15 + 2 unequal charges on the sphere S² with the inverse-cube repulsion 1/r³

17 classical particles lie on the unit sphere in ℝ³: 15 of kind A with charge q = 1 and 2 of kind B with charge q = 10. A pair at chord distance r has the energy qq′ times 1/r³. Enclose the lowest total energy E₀.

Bounds are rounded outwards (lower ones down, upper ones up). Unless stated otherwise, gaps come from the printed bounds.

With t = x·y = 1 − r²/2, two unit charges have f(t) = 1/(2 − 2t)^(3/2). The zonal polynomials of S² are P₁ = t, P₂ = (3t² − 1)/2, P₃ = (5t³ − 3t)/2, P₄ = (35t⁴ − 30t² + 3)/8, … By the addition theorem, Σ_ij z_i z_j P_k(t_ij) ≥ 0 for any weights z.

First take z = q. Then any h = Σ c_k P_k ≤ f with c₁, c₂, … ≥ 0 gives E₀ ≥ [1225c₀ − 215h(1)]/2, as Σq = 35 and Σq² = 215. That is the Delsarte–Yudin problem for M = 245/43 ≈ 5.698 equal particles. If their low multipoles vanished, a particle's partners would have Σ t^j = M⟨t^j⟩ − 1, with the uniform average ⟨t^j⟩, that is −1, 0.8992, −1, … The best h of degree m touches f at the nodes t of their Gauss or Radau rule, with weights w, and proves 107.5 Σ w f. The table uses the unrounded t and w.
m | t (w) | f(t) | lower bound
1 | −0.213 (4.7) | 0.2647 | 133.6
2 | −1 (0.9), −0.027 (3.8) | 0.1250, 0.3396 | 150.8

A single h touches f at the same t for all pairs, whatever their charges. Instead give pairs of the kinds a and b their own h_ab = c_ab + Σ G_k[a, b] P_k ≤ f. If the matrices G_k are positive semidefinite, each multipole term T_k = ½ Σ_ij q_i q_j G_k[a_i, a_j] P_k(t_ij) is nonnegative, and E is a constant plus Σ_pairs qq′(f − h_ab) + Σ T_k. A certificate of degree 4, checked in interval arithmetic, is
h_AA = 0.89117 + 1.7748 P₁ + 1.7043 P₂ + 1.2061 P₃ + 0.5102 P₄
h_AB = 0.58623 + 0.8188 P₁ + 0.4777 P₂ + 0.1561 P₃ − 0.009 P₄
h_BB = 0.38867 + 0.3778 P₁ + 0.1339 P₂ + 0.0203 P₃ + 0.0002 P₄
The G_k pass an exact positivity test, with determinants 8.6×10⁻⁵, 8.5×10⁻⁶, 0.00012, 2.1×10⁻⁵. The constant is qq′c_ab for each pair, less ½q² Σ_k G_k[a, a] for each particle:
E₀ ≥ 105 × 0.89117 + 300 × 0.58623 + 100 × 0.38867 − 7.5 × 5.1954 − 100 × 0.5322 = 216.12335.

Semidefinite programs give the best certificates. The middle columns are the dual optimum's nearest shell with at least 0.05 partners, as t (partners), and are uncertified.
degree | A around A | A around B | B around B | lower bound | seconds
1 | 0.071 (14) | −0.182 (15) | −0.503 (1) | 143.2 | 0.08
2 | 0.385 (9.38) | 0.034 (14.5) | −1 (1) | 177.7 | 0.1
4 | 0.641 (5.86) | 0.204 (9.98) | −0.723 (1) | 216.16 | 0.2
5 | 0.684 (4.66) | 0.281 (8.6) | −0.855 (1) | 225.43 | 0.2
7 | 0.705 (4.01) | 0.33 (7.5) | −1 (1) | 229.74 | 0.3
12 | 0.706 (3.98) | 0.33 (7.5) | −1 (1) | 229.83 | 0.6
20 | 0.706 (3.98) | 0.33 (7.5) | −1 (1) | 229.83 | 1.1

The best of 800 numerical descents (point group Cs) has its nearest pairs in these ranges (up to four in a row).
pairs | t (partners) | energy of all such pairs
A around A | 0.76 to 0.63 (3.73), 0.53 (0.27), 0.4 (0.27), 0.3 (0.27) | 86.630
A around B | 0.37 to 0.3 (7.5), −0.31 to −0.39 (7.5) | 132.132
B around B | −1 (1) | 12.503
So 229.83 ≤ E₀ ≤ 231.27. Relative to the upper bound, the gap is 35% with a single h of degree 2, and with matrices 38% at degree 1, 23% at 2, 6.5% at 4, 2.5% at 5, 0.66% at 7, 0.62% at 12 and 0.62% at 20.

From unrounded values, the last gap comes from f − h on AA pairs (52%), T₇ (14%), T₅ (8%), T₁₁ (5%) and other terms, each no larger (21% in all). In the degree-20 certificate, the top eigenvectors of G₁, G₂, …, times the charges, weight a B 4.12, 2.53, 1.13, −0.14, −0.89, −1.4, −0.36 times as much as an A, against the charge ratio 10.